Do the charges −1, −1.1 and 1.1 bind at masses 1, 2/3 and 0.1?

In the 3D continuum (ħ = 1), three particles with masses 1, 2/3 and 0.1 and charges −1, −1.1 and 1.1 have
H = p₁²/2 + 3p₂²/4 + 5p₃² + 1.1/r₁₂ − 1.1/r₁₃ − 1.21/r₂₃.
E is the bottom of the spectrum at zero total momentum.

Final and intermediate bounds are rounded outwards (lower ones down, upper ones up), with their coefficients rounded in the safe direction. Percentages come from the printed numbers.

1. The threshold. The atom 13 has reduced mass 1/11 and energy −0.055 and the atom 23 has reduced mass 2/23 and energy −14641/230000, so binding means E < −14641/230000 ≈ −0.06366.

2. One exponential. Any state's mean energy bounds E from above. Put r₁₂ = x + y, r₁₃ = x + z, r₂₃ = y + z, with volume r₁₂r₁₃r₂₃ dx dy dz. For the weight exp(−αx − βy − γz), let Π = αβγ. In units of 1/Π³, the overlap (the integral of 1) is 2(α + β + γ)(αβ + αγ + βγ) − 4Π, and the integral of 1/r₁₂ is 2α²β² + (α + β + γ)Π. By parts, ψ = e^(−F) has ⟨p²⟩ = ⟨∇²F⟩/2. Between two exponentials with exponents a, b and a′, b′ at a particle, its p² gives (a + b)(a′ + b′) − (ab′ + a′b)(1 − cos θ), with θ the angle there, and the integral of 1 − cos θ₁ is 4α²(β + γ). Take ψ = exp(−r₁₂/2 − 13r₂₃/2).
ψ² has (α, β, γ) = (1, 14, 13), Π = 182 and overlap 2·28·209 − 4·182 = 10976. 1/r₁₂ gives 2·14² + 5096 = 5488, 1/r₁₃ gives 2·13² + 5096 = 5434 and 1/r₂₃ gives 2·182² + 5096 = 71344.
Then p₁² gives (1/2)·5488 = 2744, p₂² gives (1/2)·5488 + (13/2)·71344 = 466480 and p₃² gives (13/2)·71344 = 463736. The kinetic energy is (1/2)·2744 + (3/4)·466480 + 5·463736 = 2669912 and the net attraction is −1.1·5488 + 1.1·5434 + 1.21·71344 = 86266.84.
Multiplying the exponents by λ gives ⟨H⟩ ≤ 243.25λ² − 7.8595λ. At λ ≈ 0.01616, E ≤ −7.8595²/(4·243.25) ≤ −0.06348. That is 0.28% above −14641/230000.

3. Two exponentials. Take ψ = φ + 0.9χ, with φ = exp(−r₁₂ − r₁₃ − 8r₂₃) and χ = exp(−8r₁₃ − 3r₂₃).
φ² has (α, β, γ) = (4, 18, 18), Π = 1296 and overlap 2·40·468 − 4·1296 = 32256. 1/r₁₂ gives 2·72² + 51840 = 62208, 1/r₁₃ gives 2·72² + 51840 = 62208 and 1/r₂₃ gives 2·324² + 51840 = 261792.
Then p₁² gives 62208 + 62208 = 124416, p₂² gives 62208 + 8·261792 = 2156544 and p₃² gives 62208 + 8·261792 = 2156544. The kinetic energy is (1/2)·124416 + (3/4)·2156544 + 5·2156544 = 12462336 and the net attraction is −1.1·62208 + 1.1·62208 + 1.21·261792 = 316768.32.
φχ has (α, β, γ) = (10, 12, 20), Π = 2400 and overlap 2·42·560 − 4·2400 = 37440. 1/r₁₂ gives 2·120² + 100800 = 129600, 1/r₁₃ gives 2·200² + 100800 = 180800 and 1/r₂₃ gives 2·240² + 100800 = 216000. The three 1 − cos θ give 12800, 17280 and 35200.
Then p₁² gives 16·37440 − 8·12800 = 496640, p₂² gives 27·37440 − 3·17280 = 959040 and p₃² gives 99·37440 − 67·35200 = 1348160. The kinetic energy is (1/2)·496640 + (3/4)·959040 + 5·1348160 = 7708400 and the net attraction is −1.1·129600 + 1.1·180800 + 1.21·216000 = 317680.
χ² has (α, β, γ) = (16, 6, 22), Π = 2112 and overlap 2·44·580 − 4·2112 = 42592. 1/r₁₂ gives 2·96² + 92928 = 111360, 1/r₁₃ gives 2·352² + 92928 = 340736 and 1/r₂₃ gives 2·132² + 92928 = 127776.
Then p₁² gives 8·340736 = 2725888, p₂² gives 3·127776 = 383328 and p₃² gives 8·340736 + 3·127776 = 3109216. The kinetic energy is (1/2)·2725888 + (3/4)·383328 + 5·3109216 = 17196520 and the net attraction is −1.1·111360 + 1.1·340736 + 1.21·127776 = 406922.56.
Relative to φ², the other two have the weights 1.8·(27/50)³ = 0.2834352 and 0.81·(27/44)³ ≈ 0.1871623. The sums are about 50839.4 for the norm, 17865700 for the kinetic energy and 482971 for the attraction.
Multiplying the exponents by λ gives ⟨H⟩ ≤ 351.42λ² − 9.4999λ. At λ ≈ 0.01352, E ≤ −9.4999²/(4·351.42) ≤ −0.06420.

Result: E ≤ −0.06420. The system is bound by at least 0.06420 − 14641/230000 ≥ 0.00054, or about 0.85% of the atom's binding energy, which step 2's state missed. A large basis gives −0.06757 (uncertified), so the proof finds about 14% of the binding.
Step 3's state has ⟨1/r₁₂⟩ ≤ 0.0319, ⟨1/r₁₃⟩ ≈ 0.0471 and ⟨1/r₂₃⟩ ≈ 0.0923. So it stays below −14641/230000 while the coefficient of 1/r₁₂ is under 1.1 + 0.00054/0.0319 ≥ 1.116.

Second case. Three particles with masses 1, 2/3 and 0.1 and charges −1, −0.95 and 1.2 have
H = p₁²/2 + 3p₂²/4 + 5p₃² + 0.95/r₁₂ − 1.2/r₁₃ − 1.14/r₂₃.

1. The threshold. The atom 13 has reduced mass 1/11 and energy −18/275 and the atom 23 has reduced mass 2/23 and energy −3249/57500, so binding means E < −18/275 ≈ −0.06545. Far away, particle 2 feels −0.19/r, which guarantees some binding but not how much.

2. One exponential. Take ψ = exp(−r₁₂/2 − 3r₁₃ − 3r₂₃/2).
ψ² has (α, β, γ) = (7, 4, 9), Π = 252 and overlap 2·20·127 − 4·252 = 4072. 1/r₁₂ gives 2·28² + 5040 = 6608, 1/r₁₃ gives 2·63² + 5040 = 12978 and 1/r₂₃ gives 2·36² + 5040 = 7632.
Then p₁² gives (1/2)·6608 + 3·12978 = 42238, p₂² gives (1/2)·6608 + (3/2)·7632 = 14752 and p₃² gives 3·12978 + (3/2)·7632 = 50382. The kinetic energy is (1/2)·42238 + (3/4)·14752 + 5·50382 = 284093 and the net attraction is −0.95·6608 + 1.2·12978 + 1.14·7632 = 17996.48.
Multiplying the exponents by λ gives ⟨H⟩ ≤ 69.768λ² − 4.4195λ. At λ ≈ 0.03167, E ≤ −4.4195²/(4·69.768) ≤ −0.06998. That is 6.9% below −18/275.

3. Two exponentials. Take ψ = φ + 0.9χ, with φ = exp(−r₁₂ − 8r₁₃ − 2r₂₃) and χ = exp(−r₁₂ − 3r₁₃ − 8r₂₃).
φ² has (α, β, γ) = (18, 6, 20), Π = 2160 and overlap 2·44·588 − 4·2160 = 43104. 1/r₁₂ gives 2·108² + 95040 = 118368, 1/r₁₃ gives 2·360² + 95040 = 354240 and 1/r₂₃ gives 2·120² + 95040 = 123840.
Then p₁² gives 118368 + 8·354240 = 2952288, p₂² gives 118368 + 2·123840 = 366048 and p₃² gives 8·354240 + 2·123840 = 3081600. The kinetic energy is (1/2)·2952288 + (3/4)·366048 + 5·3081600 = 17158680 and the net attraction is −0.95·118368 + 1.2·354240 + 1.14·123840 = 453816.
φχ has (α, β, γ) = (13, 12, 21), Π = 3276 and overlap 2·46·681 − 4·3276 = 49548. 1/r₁₂ gives 2·156² + 150696 = 199368, 1/r₁₃ gives 2·273² + 150696 = 299754 and 1/r₂₃ gives 2·252² + 150696 = 277704. The three 1 − cos θ give 22308, 19584 and 44100.
Then p₁² gives 36·49548 − 11·22308 = 1538340, p₂² gives 27·49548 − 10·19584 = 1141956 and p₃² gives 110·49548 − 70·44100 = 2363280. The kinetic energy is (1/2)·1538340 + (3/4)·1141956 + 5·2363280 = 13442037 and the net attraction is −0.95·199368 + 1.2·299754 + 1.14·277704 = 486887.76.
χ² has (α, β, γ) = (8, 18, 22), Π = 3168 and overlap 2·48·716 − 4·3168 = 56064. 1/r₁₂ gives 2·144² + 152064 = 193536, 1/r₁₃ gives 2·176² + 152064 = 214016 and 1/r₂₃ gives 2·396² + 152064 = 465696.
Then p₁² gives 193536 + 3·214016 = 835584, p₂² gives 193536 + 8·465696 = 3919104 and p₃² gives 3·214016 + 8·465696 = 4367616. The kinetic energy is (1/2)·835584 + (3/4)·3919104 + 5·4367616 = 25195200 and the net attraction is −0.95·193536 + 1.2·214016 + 1.14·465696 = 603853.44.
Relative to φ², the other two have the weights 1.8·(60/91)³ ≈ 0.5159434 and 0.81·(15/22)³ ≈ 0.2567384. The sums are about 83061.7 for the norm, 30562600 for the kinetic energy and 860055 for the attraction.
Multiplying the exponents by λ gives ⟨H⟩ ≤ 367.96λ² − 10.354λ. At λ ≈ 0.01407, E ≤ −10.354²/(4·367.96) ≤ −0.07283.

Result: E ≤ −0.07283. The system is bound by at least 0.07283 − 18/275 ≥ 0.00737, or about 11.3% of the atom's binding energy. A large basis gives −0.07723 (uncertified), so the proof finds about 63% of the binding.
Step 3's state has ⟨1/r₁₂⟩ ≤ 0.0459, ⟨1/r₁₃⟩ ≈ 0.0955 and ⟨1/r₂₃⟩ ≈ 0.0655. So it stays below −18/275 while the coefficient of 1/r₁₂ is under 0.95 + 0.00737/0.0459 ≥ 1.11.